The third gap of the optical superlattice 1.5 cos 6x + 0.8 cos 8x + cos 10x

An atom on the infinite line has H = −d²/dx² + V with V = 1.5 cos 6x + 0.8 cos 8x + cos 10x, of period π, in recoil units. Bound the gap between bands 3 and 4.

Bounds are rounded outwards (lower ones down, upper ones up). Percentages, and bounds on the gap for this V, come from the printed numbers.

V is even, so by Floquet theory gap n lies between the levels aₙ and bₙ that grow out of cos nx and sin nx. Here they are a₃ and b₃, of antiperiod π. Subdividing the period proves V ≥ v = −2.57, against −3.3 from the amplitudes alone.

a₃ is the second level among cos x, cos 3x, cos 5x, …, where
V cos x = 0.75 cos 5x + 1.15 cos 7x + 0.9 cos 9x + 0.5 cos 11x
V cos 3x = 0.75 cos 3x + 0.4 cos 5x + 0.5 cos 7x + 0.75 cos 9x + 0.4 cos 11x + 0.5 cos 13x
V cos 5x = 0.75 cos x + 0.4 cos 3x + 0.5 cos 5x + 0.75 cos 11x + 0.4 cos 13x + 0.5 cos 15x
Twice the mean of f(H − E)g, for f and g up to cos 5x, is the matrix

  [1 − E, 0, 0.75]
  [0, 9.75 − E, 0.4]
  [0.75, 0.4, 25.5 − E]

At E = 9.74 its pivots in Gaussian elimination (exact in sign) are −8.74, 0.0100 and −0.176. As two are negative, min–max gives a₃ < 9.74. On the omitted waves H − E ≥ q² + v − E, where q ≥ 7 is the wave number. So the Schur complement is at least the matrix minus Σ uuᵀ/(q² + v − E), with u each wave's column of couplings. For the lower bound take E = 9.722:

omitted | u | denominator
cos 7x | (1.15, 0.5, 0) | 49 − 2.57 − 9.722 = 36.708
cos 9x | (0.9, 0.75, 0) | 81 − 2.57 − 9.722 = 68.708
cos 11x | (0.5, 0.4, 0.75) | 121 − 2.57 − 9.722 = 108.708
cos 13x | (0, 0.5, 0.4) | 169 − 2.57 − 9.722 = 156.708
cos 15x | (0, 0, 0.5) | 225 − 2.57 − 9.722 = 212.708

The entries that change are
(1, 1): −8.722 − 1.3225/36.708 − 0.81/68.708 − 0.25/108.708 ≈ −8.7721163
(1, 2): 0 − 0.575/36.708 − 0.675/68.708 − 0.2/108.708 ≈ −0.0273281
(1, 3): 0.75 − 0.375/108.708 ≈ 0.7465504
(2, 2): 0.028 − 0.25/36.708 − 0.5625/68.708 − 0.16/108.708 − 0.25/156.708 ≈ 0.0099355
(2, 3): 0.4 − 0.3/108.708 − 0.2/156.708 ≈ 0.3959641
(3, 3): 15.778 − 0.5625/108.708 − 0.16/156.708 − 0.25/212.708 ≈ 15.7706293

The pivots become −8.77, 0.0100 and 0.371. As only one is negative, a₃ ≥ 9.722.

b₃ is the second level among sin x, sin 3x, sin 5x, …, where
V sin x = −0.75 sin 5x + 0.35 sin 7x − 0.1 sin 9x + 0.5 sin 11x
V sin 3x = −0.75 sin 3x − 0.4 sin 5x − 0.5 sin 7x + 0.75 sin 9x + 0.4 sin 11x + 0.5 sin 13x
V sin 5x = −0.75 sin x − 0.4 sin 3x − 0.5 sin 5x + 0.75 sin 11x + 0.4 sin 13x + 0.5 sin 15x
Up to sin 5x the matrix is

  [1 − E, 0, −0.75]
  [0, 8.25 − E, −0.4]
  [−0.75, −0.4, 24.5 − E]

At E = 8.241 its pivots are −7.24, 0.00900 and −1.44. As two are negative, b₃ < 8.241. For the lower bound take E = 8.222:

omitted | u | denominator
sin 7x | (0.35, −0.5, 0) | 49 − 2.57 − 8.222 = 38.208
sin 9x | (−0.1, 0.75, 0) | 81 − 2.57 − 8.222 = 70.208
sin 11x | (0.5, 0.4, 0.75) | 121 − 2.57 − 8.222 = 110.208
sin 13x | (0, 0.5, 0.4) | 169 − 2.57 − 8.222 = 158.208
sin 15x | (0, 0, 0.5) | 225 − 2.57 − 8.222 = 214.208

The entries that change are
(1, 1): −7.222 − 0.1225/38.208 − 0.01/70.208 − 0.25/110.208 ≈ −7.227617
(1, 2): 0 + 0.175/38.208 + 0.075/70.208 − 0.2/110.208 ≈ 0.003834
(1, 3): −0.75 − 0.375/110.208 ≈ −0.753403
(2, 2): 0.028 − 0.25/38.208 − 0.5625/70.208 − 0.16/110.208 − 0.25/158.208 ≈ 0.010413
(2, 3): −0.4 − 0.3/110.208 − 0.2/158.208 ≈ −0.403986
(3, 3): 16.278 − 0.5625/110.208 − 0.16/158.208 − 0.25/214.208 ≈ 16.270718

The pivots become −7.23, 0.0104 and 0.648. As only one is negative, b₃ ≥ 8.222.

So 1.481 ≤ a₃ − b₃ ≤ 1.518. With other numbers of waves in each sector:

waves | b₃ | a₃ | uncertainty/gap | time
2 | [8.221, 8.251] | [9.719, 9.751] | 4.1% | 2 ms
3 | [8.222, 8.241] | [9.722, 9.740] | 2.5% | 2 ms
4 | [8.222, 8.235] | [9.722, 9.734] | 1.7% | 2 ms
5 | [8.2230, 8.2264] | [9.7230, 9.7259] | 0.42% | 2 ms
6 | [8.2230, 8.2248] | [9.7230, 9.7246] | 0.23% | 2 ms
7 | [8.22311172, 8.22311242] | [9.7230698, 9.7230738] | 0.00031% | 2 ms

The gap therefore lies in [1.49995738, 1.49996208].

Perturbatively, a₃ − b₃ is about twice the amplitude for scattering from wave number −3 to 3. Keeping only forward steps:
−3 → 3: 0.75
Twice that is about 1.50, which is 1.00 times the true value.

Changing one amplitude:

amplitude of cos 10x | a₃ − b₃
−1 | [1.49, 1.50]
0 | [1.49, 1.50]
0.5 | [1.49, 1.50]
1 | [1.49, 1.50]
2 | [1.50, 1.51]
3 | [1.50, 1.51]